22 spin-polarized electrons on Haldane's sphere at 2l = 32 with V₃ repulsion

N = 22 spin-polarized electrons share the 33 orbitals of one Landau level on a sphere, a finite shell with l = 16. That is one flux quantum below the value 2l = (3/2) N of the conjugate Laughlin ν = 2/3 state. With n_m the number of pairs of angular momentum 2l − m (m odd), and Haldane's pseudopotentials V_m as coefficients,
H = n₃.
Bound the ground-state energy E.

Bounds are rounded outwards (lower ones down, upper ones up), and the certificate's constant down. Gaps come from the printed numbers.

The 16 numbers n_m ≥ 0 sum to 231. Spread evenly over the pair states they give 25.81, the mean energy of all 1.9×10⁸ states. The occupations 001111111111000011100011111111100 of the L_z orbitals give E ≤ 22.30. An unrestricted determinant (0.3 s) gives E ≤ 21.65. Gaps to the best upper bound are given as shares of the 4.16 gained below that mean.

Minimizing ⟨H⟩ over mean n_m, under conditions that every state obeys, bounds E from below. The rank-k density multipole has the square G_k = 22 + 2 Σ R_k(m) n_m ≥ 0, where the 6j symbol in R_k(m) = 33(−1)^m{16 16 32−m; 16 16 k} makes it a polynomial in x = (32 − m)(33 − m)/544 − 1: R₁ = x, R₂ = (1632 x² + 3 x − 544)/1085. The eleven holes form h_m = n_m − (1/3) w_m ≥ 0 pairs in a channel of w_m states, so n₁ ≥ 21, n₃ ≥ 59/3, n₅ ≥ 55/3 and so on.
The G_k with k ≤ 8 leave the bound at the trivial 0.
With G₁, …, G₁₀ alone, the minimum 7.84 has n₁ ≈ 30.34, n₃ ≈ 7.84, n₅ ≈ 39.18, n₉ ≈ 55.66, n₁₁ ≈ 15.67, n₁₅ ≈ 36.74, n₁₇ ≈ 6.08, n₂₃ ≈ 21.84, n₂₅ ≈ 8.86 and n₃₁ ≈ 8.79, where R₁₀ ≈ −0.198, −0.109, −0.017, −0.225, −0.076, 0.050, −0.271, 0.228, −0.219, 0.798 and G₁ = G₂ = G₃ = G₅ = G₆ = G₇ = G₈ = G₉ = G₁₀ = 0. Dually, with rounded multipliers, every V_m ≥ 0.2153 + 0.5271 R₁ + 0.5209 R₂ + 0.2506 R₃ + 0.0467 R₅ + 0.3861 R₆ + 0.7122 R₇ + 0.7351 R₈ + 0.4748 R₉ + 0.1565 R₁₀, and Σ R_k n_m ≥ −11, so E ≥ 231·0.2153 − 11·3.8100 ≥ 7.82.
Each row gives the bound, and the multipole that its minimum violates most, both from unrounded n_m.
conditions | E ≥ | gap | worst multipole | time
G_k, k ≤ 8 | 0.00 | 520% | G₉ = −96 | 4 ms
G_k, k ≤ 10 | 7.84 | 332% | G₂₁ = −28 | 8 ms
G_k, k ≤ 12 | 8.87 | 307% | G₁₅ = −22 | 10 ms
G_k, k ≤ 16 | 9.62 | 289% | G₂₁ = −15 | 20 ms
G_k, k ≤ 20 | 9.62 | 289% | G₂₁ = −15 | 20 ms
G_k, k ≤ 28 | 10.24 | 274% | all ≥ 0 | 50 ms
all G_k, holes | 19.66 | 48% | all ≥ 0 | 1 s

A rounded certificate for the full linear program subtracts
h₃
from H, leaving the constant 19.66666 and pair energies ≥ 0.00000. So E ≥ 0 + 19.66666 ≥ 19.66. The best trial state's excess of 1.99 over that sits, by unrounded values, in h₃ (100%).

For cubic O, O†O + OO† has no three-body part, so it constrains the n_m too. Its positivity for O = a†a†a† (T1: 43 blocks up to 6×6, 0.1 s) leaves the bound as it is. Adding O = a†a†a (T2: 47 blocks up to 16×16, 0.2 s) leaves the bound as it is. In all, 19.66 ≤ E ≤ 21.65.

The mean n_m for m ≤ 19 at each optimum, and the structure factor from all the unrounded n_m (uncertified):
m | x | spread evenly | linear program | best trial
1 | 0.82 | 27.56 | 28.93 | 26.24
3 | 0.60 | 25.81 | 19.67 | 21.65
5 | 0.39 | 24.06 | 27.66 | 23.62
7 | 0.19 | 22.31 | 22.47 | 24.33
9 | 0.01 | 20.56 | 25.06 | 23.42
11 | −0.15 | 18.81 | 14.33 | 21.23
13 | −0.30 | 17.06 | 13.00 | 17.82
15 | −0.44 | 15.31 | 16.33 | 14.73
17 | −0.56 | 13.56 | 10.33 | 12.20
19 | −0.67 | 11.81 | 9.00 | 10.28
G_k/22 for k = 1, …, 12, linear program: 0, 0.74, 0, 0.52, 0.92, 0, 0, 0.30, 0, 0.65, 0.09, 0.78.
Best trial: 0.03, 0.10, 0.20, 1.04, 0.24, 0.28, 0.29, 0.32, 0.36, 0.40, 0.44, 0.46.

Adding ⟨H⟩ ≤ 21.65 and extremizing each quantity proves that every ground state has 23.12 ≤ ⟨n₁⟩ ≤ 29.85, 1.39 ≤ ⟨G₄⟩ ≤ 30.76 and G₁ ≤ 16.6. As L(L + 1) = 272 G₁, its angular momentum is L ≤ 66, out of a possible 121.